The equation of state of the spinless t–V model on a chain with four-rings and five sites per cell

Spinless fermions move on an infinite one-dimensional lattice with sites A, B, C, D and E in each cell. Each cell's bonds, with the far end's cell offset in brackets, are of four types:
  α: A–E
  β: B–C, C–D
  γ: B–E, D–E
  δ: A–E(1), E–A(1)
Coordination numbers are 3 for A, 2 for B, C and D, and 5 for E.

  H = Σ_bonds [−t T_ij + V n_i n_j],

with T_ij = c†_i c_j + h.c. and n_i = c†_i c_i. Here t = 1 and V = 1. Let e(n) be the ground-state energy per site at n fermions per site. What do bounds on it prove about the chemical potential, the charge gap at n = 4/5 and phase separation?

Bounds are rounded outwards (lower ones down, upper ones up), and a tiny safety margin can shift even round values. Percentages come from the printed numbers.

Lower bounds come from Anderson's argument. In a symmetry-averaged state equivalent terms have equal means, so one cell of H − μ Σ n_i has the same mean as any cluster operator h with the same total coefficient for each type of term. That mean is at least the lowest level of h over all particle numbers. The equivalent sites are B ~ D. The coefficients are optimized on the sites A0 B0 C0 D0 E0 A1, and then on A0 E0 A1 B1 C1 D1 E1 A2 B2 C2 D2 E2 A3, in 2 s a point. Sites are named by position, so B1 is site B of cell 1. Upper bounds are from matrix-product states of bond dimension up to 56. The gap between the two is given relative to the energy that the upper bound gains over uncorrelated sites, filled at random.

At n = 4/5, with sites numbered from 1 as listed, the coefficients on six sites, at μ = 3.11, round to
  h = −T_15 − 2(T_23 + T_34)/2 − 2(T_25 + T_45)/2 − 2 T_56 + n_1 n_5 + 2(n_2 n_3 + n_3 n_4)/2 + 2(n_2 n_5 + n_4 n_5)/2 + 2 n_5 n_6 − 0.33 n_1 − 2.78 n_6 − 6.22(n_2 + n_4)/2 − 3.11 n_3 − 3.11 n_5.
With 0, 1, 2, … fermions the lowest levels are about 0.00, −5.73, −9.59, −11.76, −12.160, −12.158, −8.55. The proved minimum gives e ≥ [−12.1597 + 3.11 × 4]/5 ≥ 0.0560. A separate certificate, not shown, has less rounded coefficients, and its own minimum over all particle numbers gives 0.0563.

The table's other lower bounds, including all those on 13 sites, come from separate certificates that are not shown. Unless stated otherwise, what follows uses the better lower bound in each row. Each certificate holds at every density, as a line of slope μ below e(n).
n | lower bound, 6 sites | lower bound, 13 sites | upper bound | uncorrelated sites | gap | the better bound's line
1/10 | −0.3381 | −0.2971 | −0.2796 | 0.0140 | 6.0% | −0.0884 − 2.087n
1/5 | −0.5721 | −0.4824 | −0.4741 | 0.0560 | 1.6% | −0.2308 − 1.258n
3/10 | −0.6731 | −0.5657 | −0.5459 | 0.1260 | 2.9% | −0.4955 − 0.234n
2/5 | −0.6814 | −0.5369 | −0.5027 | 0.2240 | 4.7% | −0.8177 + 0.702n
1/2 | −0.5989 | −0.4635 | −0.4349 | 0.3500 | 3.6% | −0.8405 + 0.754n
3/5 | −0.5070 | −0.3853 | −0.3755 | 0.5040 | 1.1% | −0.9067 + 0.869n
7/10 | −0.2478 | −0.1283 | −0.1123 | 0.6860 | 2.0% | −2.0848 + 2.795n
4/5 | 0.0563 | 0.1663 | 0.1723 | 0.8960 | 0.83% | −2.5505 + 3.396n
9/10 | 0.6571 | 0.7110 | 0.7243 | 1.1340 | 3.2% | −4.4064 + 5.686n
Exactly, e(0) = 0 and e(1) = 1.4.

Since e is convex, its slopes on either side of n lie between those of any chords to a lower and a higher density. The best chords give:
  n = 1/10: μ ≥ (−0.2971 − 0)/0.1 ≥ −2.98 and μ ≤ (−0.4741 + 0.2971)/0.1 ≤ −1.77
  n = 1/5: μ ≥ (−0.4824 + 0.2796)/0.1 ≥ −2.03 and μ ≤ (−0.5459 + 0.4824)/0.1 ≤ −0.63
  n = 3/10: μ ≥ (−0.5657 + 0.4741)/0.1 ≥ −0.92 and μ ≤ (−0.5027 + 0.5657)/0.1 ≤ 0.63
  n = 2/5: μ ≥ (−0.5369 + 0.5459)/0.1 ≥ 0.09 and μ ≤ (−0.3755 + 0.5369)/0.2 ≤ 0.81
  n = 1/2: μ ≥ (−0.4635 + 0.5459)/0.2 ≥ 0.41 and μ ≤ (−0.3755 + 0.4635)/0.1 ≤ 0.88
  n = 3/5: μ ≥ (−0.3853 + 0.5027)/0.2 ≥ 0.58 and μ ≤ (−0.1123 + 0.3853)/0.1 ≤ 2.73
  n = 7/10: μ ≥ (−0.1283 + 0.3755)/0.1 ≥ 2.47 and μ ≤ (0.1723 + 0.1283)/0.1 ≤ 3.01
  n = 4/5: μ ≥ (0.1663 + 0.1123)/0.1 ≥ 2.78 and μ ≤ (0.7243 − 0.1663)/0.1 ≤ 5.58
  n = 9/10: μ ≥ (0.7110 − 0.1723)/0.1 ≥ 5.38 and μ ≤ (1.4 − 0.7110)/0.1 ≤ 6.89
The charge gap at n = 4/5, the jump of the slope, is at most 5.58 − 2.78 = 2.8. Chords cannot show that it is positive.

If two densities coexist, e is linear between them. That rules out these pairs, and any that enclose them:
  0 and 1/5: mixed with weights 1/2 and 1/2, they have energy at least −0.2412, but e(1/10) ≤ −0.2796;
  1/10 and 3/10: mixed with weights 1/2 and 1/2, they have energy at least −0.4314, but e(1/5) ≤ −0.4741;
  1/5 and 2/5: mixed with weights 1/2 and 1/2, they have energy at least −0.5097, but e(3/10) ≤ −0.5459;
  1/2 and 7/10: mixed with weights 1/2 and 1/2, they have energy at least −0.2959, but e(3/5) ≤ −0.3755;
  3/5 and 4/5: mixed with weights 1/2 and 1/2, they have energy at least −0.1095, but e(7/10) ≤ −0.1123;
  7/10 and 9/10: mixed with weights 1/2 and 1/2, they have energy at least 0.2913, but e(4/5) ≤ 0.1723;
  4/5 and 1: mixed with weights 1/2 and 1/2, they have energy at least 0.7831, but e(9/10) ≤ 0.7243.

At a given μ the density minimizes e − μn. A line a + sn and a trial value Φ of e − μn then require a + (s − μ)n ≤ Φ.
  At μ = −0.5 the state with n = 3/10 reaches −0.3959, so n ≥ (−0.3959 + 0.2308)/(−1.258 + 0.5) ≥ 0.21 and n ≤ (−0.3959 + 0.8177)/(0.702 + 0.5) ≤ 0.36.
  At μ = 1 the state with n = 3/5 reaches −0.9755, so n ≥ (−0.9755 + 0.8405)/(0.754 − 1) ≥ 0.54 and n ≤ (−0.9755 + 2.0848)/(2.795 − 1) ≤ 0.62.
  At μ = 2.5 the state with n = 3/5 reaches −1.8755, so n ≥ (−1.8755 + 0.9067)/(0.869 − 2.5) ≥ 0.59 and n ≤ (−1.8755 + 2.0848)/(2.795 − 2.5) ≤ 0.71.
  At μ = 4 the state with n = 4/5 reaches −3.0277, so n ≥ (−3.0277 + 2.5505)/(3.396 − 4) ≥ 0.79 and n ≤ (−3.0277 + 4.4064)/(5.686 − 4) ≤ 0.82.